Casimir inequalities for a spin-1 Heisenberg strip with three sites, one triangle and five squares per cell

Each cell n ∈ ℤ has spins aₙ, bₙ and cₙ of length 1 (ħ = 1), and

H = Σₙ [aₙ·bₙ + bₙ·cₙ + aₙ·cₙ + aₙ·aₙ₊₁ + cₙ·cₙ₊₁ + cₙ·aₙ₊₂].

Bound the ground-state energy per cell, e, in exact rationals by adding angular momenta.

Bounds and percentage ranges are rounded outwards (lower ends down, upper ends up), but a fraction's decimal after ≈ is rounded to the nearest. The gap and percentages come from the printed bounds.

Averaged over n, let x = ⟨aₙ·bₙ + bₙ·cₙ⟩/2, y = ⟨aₙ·cₙ⟩, z = ⟨aₙ·aₙ₊₁ + cₙ·cₙ₊₁⟩/2 and u = ⟨cₙ·aₙ₊₂⟩, so that e = 2x + y + 2z + u. A block here is two groups of spins, with one coupling inside each and one between them. The pairs in a group of total length A add up to [A(A + 1) − Σs(s + 1)]/2, and groups of lengths A ≥ B have a scalar product in [−B(A + 1), AB]. A block's lowest level, averaged over its images under the lattice's symmetries, is a linear inequality on the means, and a linear program combines these.

Single bonds give x ≥ −2, y ≥ −2, z ≥ −2 and u ≥ −2, so e ≥ −4 − 2 − 4 − 2 = −12.

Blocks of three spins:
- (a₁ + b₁ + c₁)² ≥ 0 puts its three pairs' sum at or above (0 − 3×2)/2, so 2x + y ≥ −3 (the last optimum had −6).
- a₂·(a₁ + a₃) ≥ −1×(2 + 1), so z ≥ −3/2 (was −2).
- a₃·(c₁ + a₂) ≥ −1×(2 + 1), so z + u ≥ −3 (was −4).
Then e = (2x + y) + z + (z + u) ≥ −3 − 3/2 − 3 = −15/2 = −7.5. An optimal point is x = −1, y = −1, z = −3/2, u = −3/2.

Blocks of four spins:
- a₃·(c₁ + a₂ + a₄) ≥ −1×(3 + 1), so 2z + u ≥ −4 (was −9/2).
Then e = (2x + y) + (2z + u) ≥ −3 − 4 = −7. An optimal point is x = −1, y = −1, z = −1, u = −2. Such blocks of five or six gain nothing in x, y, z and u alone.

Bring in the uncoupled p = ⟨cₙ·aₙ₊₁⟩, q = ⟨bₙ·aₙ₊₁ + cₙ·bₙ₊₁⟩/2, r = ⟨bₙ·aₙ₊₂ + cₙ·bₙ₊₂⟩/2 and t = ⟨aₙ·aₙ₊₂ + cₙ·cₙ₊₂⟩/2, which must cancel in the end:
- With a₂ + b₂ + c₂ + a₃ of length 0, 1, 2, 3 or 4, 2 (c₁ + a₄)·(a₂ + b₂ + c₂ + a₃) + 3 (a₂·b₂ + a₂·c₂ + a₂·a₃ + b₂·c₂ + b₂·a₃ + c₂·a₃) is at least −12, −15, −15, −10 or −2, so 6x + 3y + 7z + 4u + 5p + 5q + 2r + 2t ≥ −15.
- With b₁ + c₁ + a₂ of length 0, 1, 2 or 3, 3 a₁·(b₁ + c₁ + a₂) + b₁·c₁ + b₁·a₂ + c₁·a₂ is at least 0 − 3 = −3, −6 − 2 = −8, −9 + 0 = −9 or −12 + 3 = −9, so 4x + 3y + 3z + p + q ≥ −9.
- With a₁ + b₁ + a₃ of length 0, 1, 2 or 3, 3 c₁·(a₁ + b₁ + a₃) + a₁·b₁ + a₁·a₃ + b₁·a₃ is at least 0 − 3 = −3, −6 − 2 = −8, −9 + 0 = −9 or −12 + 3 = −9, so 4x + 3y + 3u + r + t ≥ −9.
- With b₁ + c₁ of length 0, 1 or 2, −2 a₂·(b₁ + c₁) + b₁·c₁ is at least 0 − 2 = −2, −2 − 1 = −3 or −4 + 1 = −3, so x − 2p − 2q ≥ −3.
- With a₁ + b₁ of length 0, 1 or 2, −2 a₃·(a₁ + b₁) + a₁·b₁ is at least 0 − 2 = −2, −2 − 1 = −3 or −4 + 1 = −3, so x − 2r − 2t ≥ −3.
Then e = (1/10)(6x + 3y + 7z + 4u + 5p + 5q + 2r + 2t) + (1/6)(4x + 3y + 3z + p + q) + (1/15)(4x + 3y + 3u + r + t) + (1/3)(x − 2p − 2q) + (2/15)(x − 2r − 2t) + (2/5)(2z + u) ≥ −3/2 − 3/2 − 3/5 − 1 − 2/5 − 8/5 = −33/5 = −6.6. An optimal point is x = −13/15, y = −13/15, z = −4/3, u = −4/3, p = 1, q = 1/15, r = 8/15, t = 8/15.

All two-group blocks of up to six among nine consecutive spins (ordered a₁, b₁, c₁, a₂, …), with 16 unknowns, give e ≥ −6 from 9 inequalities, a separate certificate that is not printed. The uncoupled p, q, r and t were picked with hindsight, by trying subsets of the means in this program's certificate.

From above, take products of blocks in which two groups at full length are coupled to their least total spin. The projection theorem gives the moments, and a bond between blocks has their product. Periods of 1, 2 and 3 cells were searched.
- Single spins, repeated every two cells: point a₁, c₂ up and b₁, c₁, a₂, b₂ down. Then x = (−2×1 + 2×1)/4 = 0, y = −1, z = −1 and u = −1, so e ≤ −4.
- Pairs: nothing lower was found.
- Up to four spins, repeated every two cells: couple b₂ + c₃ + a₄ (spin 3) with c₂ to total spin 2, pointing down, so that, for example, ⟨b₂·c₂⟩ = −4/3, ⟨bᶻ₂⟩ = −8/9 and ⟨cᶻ₂⟩ = 2/3; point a₁ up and b₁ down. Then x = (−1 + 64/81 + 8/9 − 4/3)/4 = −53/324, y = (−8/9 − 16/27)/2 = −20/27, z = (−2×8/9 − 16/27 − 4/3)/4 = −25/27 and u = (−8/9 − 4/3)/2 = −10/9, so e ≤ −653/162 ≈ −4.0309.

Numerically, weighted clusters of 8 spins certify e ≥ −5.631 (0.2 s for the best cluster tried), and a matrix-product state of bond dimension 32 certifies e ≤ −5.275 (2 s). The gap between the rational bounds −6 (from all two-group blocks) and −653/162 is 1.97, about 37% of |e| ≈ 5.275. By the numerical bounds, the rational lower bound's own error is 18 to 37% of that gap.

The matrix-product state has x = −0.6155, y = −0.7937, z = −1.0722, u = −1.1063, p = 0.8243, q = 0.0931, r = 0.1822 and t = 0.6978 (uncertified). Its excess over −33/5, which includes its own error, is the sum of each inequality's slack times its multiplier:

inequality | slack | multiplier | product
6x + 3y + 7z + 4u + 5p + 5q + 2r + 2t ≥ −15 | 3.3423 | 1/10 | 0.3342
4x + 3y + 3z + p + q ≥ −9 | 1.8577 | 1/6 | 0.3096
4x + 3y + 3u + r + t ≥ −9 | 1.7180 | 1/15 | 0.1145
x − 2p − 2q ≥ −3 | 0.5497 | 1/3 | 0.1832
x − 2r − 2t ≥ −3 | 0.6245 | 2/15 | 0.0833
2z + u ≥ −4 | 0.7493 | 2/5 | 0.2997

These products, from the rounded means, add up to 1.3245.

With coupling J on the u bonds, e = 2x + y + 2z + Ju. Leaving out the uncoupled pairs, the inequalities above give:

J | optimal x, y, z, u | e ≥
0 to 1 | −1, −1, −3/2, −1 | −6 − J
1 to 4 | −1, −1, −1, −2 | −5 − 2J